First stop band for sound in a laminate of three layers

Longitudinal waves cross an infinite laminate of period 1, obeying −(p u′)′ = λ w u with λ = (2πν)². Its layers have thicknesses d = 0.2, 0.1 and 0.7, moduli p = 20, 2 and 50, and densities w = 1.5, 3 and 1. Bound the frequencies ν₁ and ν₂ at the edges of the first gap.

Bounds are rounded outwards (lower ones down, upper ones up). Percentages come from the printed numbers, and those after “at least” are rounded down.

The edges are the two lowest antiperiodic eigenvalues λⱼ = 1/xⱼ, and by Hadamard's theorem the period's transfer matrix has (2 + tr T)/4 = Π(1 − λxⱼ). A layer with r = d/p, m = wd and φ² = λrm multiplies (u, pu′) by [[cos φ, r sin φ/φ], [−λm sin φ/φ, cos φ]]. The running product T is a power series with exact rational coefficients, shown here cut short and rounded:

through layer | r | m | T₁₁ | T₁₂ | T₂₁ | T₂₂
1 | 0.01 | 0.3 | 1 − 0.0015λ + 3.7500×10⁻⁷λ² | 0.01 − 0.000005λ | −0.3λ + 0.00015λ² | 1 − 0.0015λ + 3.7500×10⁻⁷λ²
2 | 0.05 | 0.3 | 1 − 0.024λ + 0.000066λ² | 0.06 − 0.00028λ | −0.6λ + 0.0036λ² | 1 − 0.012λ + 0.00003λ²
3 | 0.014 | 0.7 | 1 − 0.0373λ + 0.00025172λ² | 0.074 − 0.00076487λ | −1.3λ + 0.024483λ² | 1 − 0.0589λ + 0.00035740λ²

The full, unrounded product has
(2 + tr T)/4 ≈ 1 − 0.02405 λ + 0.000152281 λ² − 3.85926×10⁻⁷ λ³ + 5.25124×10⁻¹⁰ λ⁴ − 4.45003×10⁻¹³ λ⁵ + …

The xⱼ are the Green's operator's eigenvalues, all positive, and Newton's identities give its traces sₙ = Σ xⱼⁿ:
s₁ = Σr Σm/4 = 0.074×1.3/4 = 0.02405
s₂ ≈ 0.02405 s₁ − 0.000152281 × 2 ≈ 0.000273841
s₃ ≈ 0.02405 s₂ − 0.000152281 s₁ + 3.85926×10⁻⁷ × 3 ≈ 4.08130×10⁻⁶
s₄ ≈ 0.02405 s₃ − 0.000152281 s₂ + 3.85926×10⁻⁷ s₁ − 5.25124×10⁻¹⁰ × 4 ≈ 6.36355×10⁻⁸
s₅ ≈ 0.02405 s₄ − 0.000152281 s₃ + 3.85926×10⁻⁷ s₂ − 5.25124×10⁻¹⁰ s₁ + 4.45003×10⁻¹³ × 5 ≈ 1.00421×10⁻⁹

Since x₁ ≤ s₁, ν₁ ≥ 1.02 (Lyapunov, Krein). The ratio sₙ/sₙ₋₁ bounds x₁ from below, being a weighted mean of the xⱼ. Likewise the roots of (s₃ − xs₂)(s₅ − xs₄) = (s₄ − xs₃)² are Ritz values, and bound x₁ and x₂ from below. From these s₂ to s₅, x² − 0.019868x + 6.3726×10⁻⁵ ≈ 0, so x₁ ≥ 0.015846 and x₂ ≥ 0.00402. Each leaves less of s₅ for the other: x₁⁵ + x₂⁵ ≤ s₅, with x₂ ≤ x₁, gives x₁ ≤ 0.015859 and x₂ ≤ 0.00553. The exact traces confirm all four. Without rounding, in terms of ν = 1/(2π√x), and ending at other traces, against a true gap of about 1.0995 (uncertified, from the roots of 2 + tr T):

last trace | ν₁ | ν₂ | share of the gap proved
1 | ≥ 1.02 | ≥ 1.45 | none
2 | [1.23, 1.50] | ≥ 1.47 | none
3 | [1.258, 1.304] | ≥ 1.66 | 32.4%
4 | [1.2629, 1.2700] | [1.86, 3.47] | 53.7%
5 | [1.26381, 1.26433] | [2.14, 2.51] | 79.6%
6 | [1.263916, 1.263947] | [2.299, 2.390] | 94.1%
7 | [1.2639230, 1.2639249] | [2.348, 2.369] | 98.6%
8 | [1.2639235, 1.2639237] | [2.3603, 2.3646] | 99.7%
9 | [1.2639235, 1.2639236] | [2.36280, 2.36368] | 99.9%

Nine traces take 11 ms and forbid 1.2639236 < ν < 2.36280, a band 61% as wide as its central frequency. By their upper bounds, the two edges supply at least 65% and 18% of s₁, and 97% and 2.2% of s₃. The travel time is Σ√(rm) ≈ 0.0548 + 0.122 + 0.0990, so Bragg's condition gives ν ≈ 1.81, inside the gap.